Charge transfer with four strictly correlated electrons on 8 sites of a square lattice

A finite lattice model has four electrons, at most one per site. The sites are A (1,0), B (0,1), C (2,1), D (1,2), E (2,2), F (1,3), G (2,3), H (2,4):

    A
  B   C
    D E
    F G
      H

The gate-screened pair energy 200(1/r − 1/√(r² + 9)) is rounded to w = 137, 81, 45, 36, 22, 20, 17, 13, 9 at squared distances r² = 1, 2, 4, 5, 8, 9, 10, 13, 17. For 0 ≤ x ≤ 0.8 the mean occupations are ρ = A 0.1 + x, B 0.2 + x, C 1 − x, D 1 − x, E 0.4, F 0.4, G 0.2, H 0.7. A plan is a mixture of configurations (lists of occupied sites) with these means, and V(x) is the least mean repulsion of any plan.

The pair energies are
   B  C  D   E   F   G   H
A 81 81 45  36  20  17   9
B    45 81  36  36  22  13
C       81 137  36  45  20
D          137 137  81  36
E               81 137  45
F                  137  81
G                      137

Lower bounds. For a potential u on the sites, let c be the least of repulsion minus summed u over the 70 configurations. Averaging over a plan gives V(x) ≥ c + Σ u_i ρ_i(x), a line of slope u_A + u_B − u_C − u_D. Each u below is optimal at the stated x, and a configuration that attains c is in brackets.
1. At x = 0, u = (9, 14, 157, 228, 194, 129, 79, 0) has c = 400 − 523 = −123 (ACDF) and Σuρ = 533.7 − 362x, so V ≥ 410.7 − 362x.
2. At x = 0.8, u = (68, 52, 59, 95, 50, 70, 62, 0) has c = 299 − 249 = 50 (ABCF) and Σuρ = 231.6 − 34x, so V ≥ 281.6 − 34x.
3. Lines 1 and 2 cross at x ≈ 0.39, where u = (22, 27, 103, 174, 140, 129, 79, 0) has c = 290 − 318 = −28 (ABEF) and Σuρ = 408 − 228x, so V ≥ 380 − 228x.
4. Lines 1 and 3 cross at x ≈ 0.23, where u = (0, 5, 137, 165, 174, 120, 113, 34) has c = 350 − 415 = −65 (ACDG) and Σuρ = 467 − 297x, so V ≥ 402 − 297x.
5. Lines 2 and 3 cross at x ≈ 0.51, where u = (23, 27, 50, 115, 86, 70, 78, 0) has c = 327 − 243 = 84 (ABDG) and Σuρ = 250.7 − 115x, so V ≥ 334.7 − 115x.
6. Lines 1 and 4 cross at x ≈ 0.13, where u = (0, 5, 148, 176, 185, 120, 113, 34) has c = 350 − 437 = −87 (ACDG) and Σuρ = 493.4 − 319x, so V ≥ 406.4 − 319x.
7. Lines 3 and 4 cross at x ≈ 0.32, where u = (9, 14, 103, 174, 140, 129, 79, 0) has c = 400 − 415 = −15 (ACDF) and Σuρ = 404.1 − 254x, so V ≥ 389.1 − 254x.
8. Lines 3 and 5 cross at x ≈ 0.40, where u = (22, 27, 50, 115, 87, 70, 79, 0) has c = 327 − 243 = 84 (ABDG) and Σuρ = 251.2 − 116x, so V ≥ 335.2 − 116x.
9. Lines 2 and 5 cross at x ≈ 0.66, where u = (34, 18, 25, 95, 50, 70, 62, 0) has c = 327 − 209 = 118 (ABDG) and Σuρ = 187.4 − 68x, so V ≥ 305.4 − 68x.
10. Lines 5 and 9 cross at x ≈ 0.62, where u = (23, 18, 25, 106, 61, 70, 62, 0) has c = 327 − 209 = 118 (ABDG) and Σuρ = 201.7 − 90x, so V ≥ 319.7 − 90x.

Upper bounds. At both ends, and wherever the highest line changes, a plan attains it:
x = 0: 0.4 CDEH + 0.3 CDFH + 0.2 BCDG + 0.1 ACDF costs 0.4·456 + 0.3·391 + 0.2·355 + 0.1·400 = 410.7.
Lines 1 and 6, x = 4.3/43 = 0.1: 0.3 CDFH + 0.2 CDEH + 0.1 ACDG + 0.1 ADEH + 0.1 BCDG + 0.1 BCDH + 0.1 BCEF costs 0.3·391 + 0.2·456 + 0.1·350 + 0.1·308 + 0.1·355 + 0.1·276 + 0.1·371 = 374.5.
Lines 6 and 4, x = 4.4/22 = 0.2: 0.2 ADEH + 0.2 BCDH + 0.2 CDFH + 0.1 ACDG + 0.1 BCDG + 0.1 BCEF + 0.1 CEFH costs 0.2·308 + 0.2·276 + 0.2·391 + 0.1·350 + 0.1·355 + 0.1·371 + 0.1·400 = 342.6.
Lines 4 and 7, x = 12.9/43 = 0.3: 0.3 ADEH + 0.2 BCFH + 0.1 ACDG + 0.1 BCDG + 0.1 BCDH + 0.1 BCEF + 0.1 CDFH costs 0.3·308 + 0.2·231 + 0.1·350 + 0.1·355 + 0.1·276 + 0.1·371 + 0.1·391 = 312.9.
Lines 7 and 3, x = 9.1/26 = 0.35: 0.35 ADEH + 0.3 BCFH + 0.15 BCDG + 0.05 ACDF + 0.05 ACDG + 0.05 BCDH + 0.05 BCEF costs 0.35·308 + 0.3·231 + 0.15·355 + 0.05·400 + 0.05·350 + 0.05·276 + 0.05·371 = 300.2.
Lines 3 and 8, x = 44.8/112 = 0.4: 0.3 ADEH + 0.3 BCFH + 0.1 ABEF + 0.1 ACDG + 0.1 BCDG + 0.1 BCDH costs 0.3·308 + 0.3·231 + 0.1·290 + 0.1·350 + 0.1·355 + 0.1·276 = 288.8.
Lines 8 and 5, x = 0.5: 0.3 BCFH + 0.2 ADEH + 0.1 ABDG + 0.1 ABEF + 0.1 ABEH + 0.1 ACDG + 0.1 BCDH costs 0.3·231 + 0.2·308 + 0.1·327 + 0.1·290 + 0.1·220 + 0.1·350 + 0.1·276 = 277.2.
Lines 5 and 10, x = 15/25 = 0.6: 0.3 BCFH + 0.2 ABDG + 0.2 ABEH + 0.1 ABEF + 0.1 ACDH + 0.1 ADEH costs 0.3·231 + 0.2·327 + 0.2·220 + 0.1·290 + 0.1·272 + 0.1·308 = 265.7.
Lines 10 and 9, x = 14.3/22 = 0.65: 0.25 ABEH + 0.25 BCFH + 0.2 ABDG + 0.1 ABEF + 0.1 ACDH + 0.05 ABDH + 0.05 AEFH costs 0.25·220 + 0.25·231 + 0.2·327 + 0.1·290 + 0.1·272 + 0.05·265 + 0.05·272 = 261.2.
Lines 9 and 2, x = 23.8/34 = 0.7: 0.3 ABEH + 0.2 ABDG + 0.2 BCFH + 0.1 ABEF + 0.1 ABFH + 0.1 ACDH costs 0.3·220 + 0.2·327 + 0.2·231 + 0.1·290 + 0.1·240 + 0.1·272 = 257.8.
x = 0.8: 0.3 ABEH + 0.2 ABFH + 0.1 ABCG + 0.1 ABDG + 0.1 ABDH + 0.1 ABEF + 0.1 BCFH costs 0.3·220 + 0.2·240 + 0.1·291 + 0.1·327 + 0.1·265 + 0.1·290 + 0.1·231 = 254.4.
Mixing neighbouring plans attains it in between, so V is exact throughout. Its greatest sag below its end-to-end chord is 43.75, and relative to that the largest gap was 50% with 2 lines, 27% with 3 or 4, 3.5% with 5 to 8 and 1.3% with 9.

At a kink two potentials are optimal, so their difference stops a combination of counts n from fluctuating:
x | slope | in every optimal plan
0.1 | −362 → −319 | n(GH) − n(D) = 0
0.2 | −319 → −297 | n(CDE) = 2
0.3 | −297 → −254 | n(ABDF) = 2
0.35 | −254 → −228 | n(AB) = 1
0.4 | −228 → −116 | 59n(DF) + 53n(CE) = 112
0.5 | −116 → −115 | n(A) − n(EG) = 0
0.6 | −115 → −90 | 25n(CE) + 16n(G) + 9n(BD) = 34, and also n(CEG) = 1
0.65 | −90 → −68 | n(A) − n(DE) = 0
0.7 | −68 → −34 | n(ABC) = 2
For any bias b between −228 and −116, V(x) − bx is least at x = 0.4.